36 bosons on Haldane's sphere at 2l = 9 with Coulomb repulsion

N = 36 bosons share the 10 orbitals of one Landau level on a sphere, a finite shell with l = 9/2. That is one flux quantum below the value 2l = (1/3) N − 2 of the Read–Rezayi ν = 3 state. With n_m the number of pairs of angular momentum 2l − m (m even), and Haldane's pseudopotentials V_m as coefficients,
H = 0.9762 n₀ + 0.3867 n₂ + 0.2999 n₄ + 0.2654 n₆ + 0.2508 n₈.
These are the rounded values for 1/r (in units of e²/εℓ) in the n = 0 Landau level, with r the chord in magnetic lengths ℓ and radius √(9/2). There is no neutralizing background. Bound the ground-state energy E.

Bounds are rounded outwards (lower ones down, upper ones up), and the certificate's constant down. Gaps come from the printed numbers.

The 5 numbers n_m ≥ 0 sum to 630. Spread evenly over the pair states they give 346.58, the mean energy of all 8.9×10⁸ states. The occupations 5 0 0 17 0 0 0 0 14 0 of the L_z orbitals give E ≤ 299.56. An unrestricted condensate (90 ms) gives E ≤ 302.60. Gaps to the best upper bound are given as shares of the 47.02 gained below that mean.

Minimizing ⟨H⟩ over mean n_m, under conditions that every state obeys, bounds E from below. The rank-k density multipole has the square G_k = 36 + 2 Σ R_k(m) n_m ≥ 0, where the 6j symbol in R_k(m) = 10(−1)^m{9/2 9/2 9−m; 9/2 9/2 k} makes it a polynomial in x = (9 − m)(10 − m)/49.5 − 1: R₁ = x, R₂ = (99 x² + 2 x − 33)/64.
With G₁ alone, the minimum 226.97 has n₂ ≈ 438.23 and n₄ ≈ 191.77, where R₁ ≈ 0.131, −0.394 and G₁ = 0. Dually, with rounded multipliers, every V_m ≥ 0.3649 + 0.1653 R₁, and Σ R_k n_m ≥ −18, so E ≥ 630·0.3649 − 18·0.1653 ≥ 226.91.
With G₁ and G₂ alone, the minimum 274.17 has n₀ ≈ 85.52, n₂ ≈ 398.29 and n₈ ≈ 146.18, where R₂ ≈ 0.545, −0.485, 0.879 and G₁ = G₂ = 0. Dually, again with rounded multipliers, every V_m ≥ 0.4558 + 0.4581 R₁ + 0.2668 R₂, so E ≥ 630·0.4558 − 18·0.7249 ≥ 274.10.
With G₁, …, G₃ alone, the minimum 288.25 has n₀ ≈ 118.27, n₂ ≈ 300.11, n₄ ≈ 16.89 and n₆ ≈ 194.73, where R₃ ≈ 0.294, −0.261, 0.451, 0.092 and G₁ = G₂ = G₃ = 0.
Each row gives the bound, and the multipole that its minimum violates most, both from unrounded n_m.
conditions | E ≥ | gap | worst multipole | time
G_k, k ≤ 1 | 226.97 | 154% | G₂ = −499 | <1 ms
G_k, k ≤ 2 | 274.17 | 54% | G₃ = −343 | <1 ms
G_k, k ≤ 3 | 288.25 | 24% | all ≥ 0 | <1 ms
Onsager's choice, subtracting the potential's own multipole expansion, gives 281.36 (gap 39%).

A rounded certificate for the full linear program subtracts
0.2034 G₁ + 0.1205 G₂ + 0.0557 G₃
from H, leaving the constant −13.66560 and pair energies ≥ 0.47919. So E ≥ 630·0.47919 − 13.66560 ≥ 288.22. The best trial state's excess of 11.34 over that sits, by unrounded values, in G₁ (42%), G₂ (33%) and G₃ (22%), with the other 3% in smaller terms. The unrounded certificate, which isn't printed, proves the stronger 288.25.

In all, 288.25 ≤ E ≤ 299.56, with the lower bound from the unrounded certificate.

The mean n_m at each optimum, and the structure factor from all the unrounded n_m (uncertified):
m | x | spread evenly | linear program | best trial
0 | 0.82 | 217.64 | 118.27 | 138.71
2 | 0.13 | 171.82 | 300.11 | 264.44
4 | −0.39 | 126.00 | 16.89 | 52.05
6 | −0.76 | 80.18 | 194.73 | 167.17
8 | −0.96 | 34.36 | 0 | 7.64
G_k/36 for k = 1, …, 9, linear program: 0, 0, 0, 1.73, 13.09, 3.97, 0.35, 6.87, 4.25.
Best trial: 0.65, 0.86, 1.27, 2.20, 10.64, 3.99, 1.46, 6.35, 4.22.

Adding ⟨H⟩ ≤ 299.56 and extremizing each quantity proves that every ground state has 118.27 ≤ ⟨n₀⟩ ≤ 146.39, 172.87 ≤ ⟨n₂⟩ ≤ 305.83, ⟨G₅⟩ ≤ 481.10 and G₁ ≤ 55.6. As L(L + 1) = 24.75 G₁, its angular momentum is L ≤ 36, out of a possible 162.